Ground-state conditions on ⟨X⟩ for the transverse-field Ising antiferromagnet on a bond-depleted face-centred cubic lattice, J = (1, 1, 1, 1), h = 6

Spins 1/2 with Pauli matrices X, Y, Z sit on an infinite face-centred cubic lattice with 5/12 of its bonds removed. Its 3D cell has four sites (A1, A2, B1, B2), and B1(1,0,0) is B1 shifted by (1,0,0) cells. Each cell's 14 bonds form four symmetry classes:
class 1, J₁ = 1: A1–B1, A1–B1(1,0,0), A1–B2, A1–B2(1,0,0), A2–B1(0,0,1), A2–B1(1,0,1), A2–B2, A2–B2(1,0,0) (making sheets)
class 2, J₂ = 1: A1–A1(1,0,0), A2–A2(1,0,0) (making chains)
class 3, J₃ = 1: B1–B2(0,1,0), B1–B2(0,1,−1) (making chains)
class 4, J₄ = 1: A1–A2, A1–A2(0,0,−1) (making chains)
H = Σ J ZᵢZⱼ − h Σ Xᵢ counts each bond once, with h = 6. Bound x(B), the mean of ⟨X⟩ over the B sites, from both sides, for every periodic state that has the least energy per site, e.

Bounds and ranges are rounded outwards (lower ends down, upper ends up). Widths and percentages come from the printed numbers.

Let z₁, z₂, z₃, z₄ be the means of ⟨ZZ⟩ over each class and x(A), x(B) those of ⟨X⟩ over each letter's sites. Then e = 2z₁ + 0.5 z₂ + 0.5 z₃ + 0.5 z₄ − 3x(A) − 3x(B). A ground state is stationary, ⟨[H, O]⟩ = 0 for any local O. It is also stable, ⟨P†[H, P]⟩ ≥ 0, as no local operator P can lower its energy (Bratteli–Kishimoto–Robinson). Both conditions are linear in the state, so they survive averaging over symmetries.

Call B1 site 0 and its neighbours A1, A1(−1,0,0), A2(0,0,−1), A2(−1,0,−1), B2(0,1,0), B2(0,1,−1) sites 1 to 6. Then
  [H, Z₀]/2i = 6Y₀
  [H, Y₀]/2i = −6Z₀ − X₀Z₁ − X₀Z₂ − X₀Z₃ − X₀Z₄ − X₀Z₅ − X₀Z₆
For P = aZ₀ + ibY₀, stability reads a²(6x(B)) + 2ab(6) + b²(6x(B) − 4z₁ − 2z₃) ≥ 0 for all real a and b. So x(B) > 0 and, since |⟨ZZ⟩| ≤ 1, the determinant gives 6x(B)² + 6x(B) ≥ 6. That alone proves x(B) ≥ 0.618.
Stationarity of Y₀Z₁, with equivalent strings merged, is
  −x(B) + 6⟨Y₀Y₁⟩ − 6z₁ − ⟨X₀Z₁Z₂⟩ − ⟨X₀Z₁Z₃⟩ − ⟨X₀Z₁Z₄⟩ − ⟨X₀Z₁Z₅⟩ − ⟨X₀Z₁Z₆⟩ = 0.

Any state bounds e from above. These repeat a unit along the given cell vectors, perhaps with commuting or disjoint gates on top, so that interval arithmetic can evaluate them on the infinite lattice.
optimized unit | repeated by | e ≤
four unentangled spins | (1,0,0) (0,1,0) (0,0,1) | −6 + 10⁻⁶
four spins with 14 commuting gates exp(−iθSᶻSᶻ), one a bond, in local axes | (1,0,0) (0,1,0) (0,0,1) | −6.1255
one 16-site cluster | (1,1,0) (1,−1,1) (1,−1,−1) | −6.0765
one 16-site cluster joined by four 4-site gates | (2,0,0) (1,1,−1) (0,1,1) | −6.1094

The matrix ⟨P†Q⟩ over any list of operators is positive semidefinite in every state. A ground state averaged over symmetries keeps its energy, so entries can be equated under translations and 8 point operations, and many vanish or coincide by spin symmetries and time reversal. Optimizing over the remaining entries, or moments, is a semidefinite program, whose dual certificate is verified in interval arithmetic. Lists are centred on A1 and B1, with 1 included, and reach is the sum of an operator's sites' distances from the centre, in bonds. This positivity uses X, Y, Z to reach 2 (99+99); H's own bond strings to reach 2 (16+10); other Pauli strings on bonds to reach 1 (64+48). Stability uses X, Y, Z to reach 1 (27+21); bond strings to reach 1 (72+54). The equations come from those short products O of two listed operators whose commutator needs no new moment. Each row minimizes and maximizes x(B), and also e where no trial energy is assumed.
row | constraints | moments | equations | x(B) | width, of the possible 2 | e | seconds for x(B)
1 | positivity, and e at most the unentangled state's | 835 | 0 | 0.881 to 1.000 | 6.0% | ≥ −6.1324 | 2
2 | positivity, and e at most the best trial state's | 835 | 0 | 0.967 to 0.991 | 1.2% | ≥ −6.1324 | 2
3 | positivity and stationarity, with no trial state | 835 | 20 | −0.994 to 0.994 | 99% | −6.1324 to 6.2170 | 2
4 | row 3, and stability for P on one site | 835 | 20 | 0.944 to 0.985 | 2.1% | −6.1324 to −6.0029 | 2
5 | row 3, and stability for sums of one-site operators | 835 | 20 | 0.976 to 0.984 | 0.40% | −6.1324 to −6.1180 | 2
6 | row 5, with bond strings in those sums | 1277 | 77 | 0.979 to 0.984 | 0.25% | −6.1324 to −6.1266 | 4
7 | row 6 without stationarity | 1277 | 0 | 0.977 to 0.984 | 0.35% | −6.1324 to −6.1256 | 5
8 | row 6, and e at most the best trial state's | 1277 | 77 | 0.979 to 0.984 | 0.25% | ≥ −6.1324 | 5
9 | row 8 with longer lists | 2531 | 77 | 0.980 to 0.984 | 0.20% | ≥ −6.1323 | 23

Row 9 takes H's own bond strings to reach 4 (68+74); other Pauli strings on bonds to reach 2 (128+80) for positivity. The trial energy alone (row 2) leaves a window of 0.024, stability and stationarity alone (row 6) leave 0.005, and together (row 8) they leave 0.005. With no wavefunction at all, the conditions prove e ≤ −6.1266, which beats every trial state here.

The rows' certificates aren't printed. Row 9 gives the best lower bound on e, and row 6 the best upper one. So −6.1323 ≤ e ≤ −6.1266, which is 0.1266 to 0.1323 below the unentangled state's −6. Diagonalizing 16 sites with periods (2,1,0) (2,−1,0) (1,0,1) gives an uncertified −6.1216, which the upper bound rules out for the infinite lattice.
The result is 0.980 ≤ x(B) ≤ 0.984, from row 9. The unentangled state has 1.000, which is ruled out, and the best trial state has 0.984. Row 8 also bounds other symmetry-averaged means:
mean | proved range
z₁ | −0.072 to −0.065
z₂ | −0.080 to −0.064
z₃ | −0.092 to −0.079
ZZ on A1–B1(0,−1,0) (2 steps apart) | −0.004 to 0.020
ZZ on A1–A2(1,0,0) (2 steps apart) | 0.010 to 0.040
ZZ on A1–A1(0,1,0) (3 steps apart) | −0.062 to 0.058

At other fields, row 6 needs no trial state to give:
h | x(B) | e | width of e's range, relative to its lower end
2 | 0.497 to 0.937 | −2.4945 to −2.2495 | 9.8%
4 | 0.933 to 0.968 | −4.1969 to −4.1735 | 0.56%
8 | 0.989 to 0.990 | −8.1008 to −8.0985 | 0.028%
10 | 0.993 to 0.994 | −10.0817 to −10.0805 | 0.012%
14 | 0.996 to 0.997 | −14.0594 to −14.0589 | 0.0036%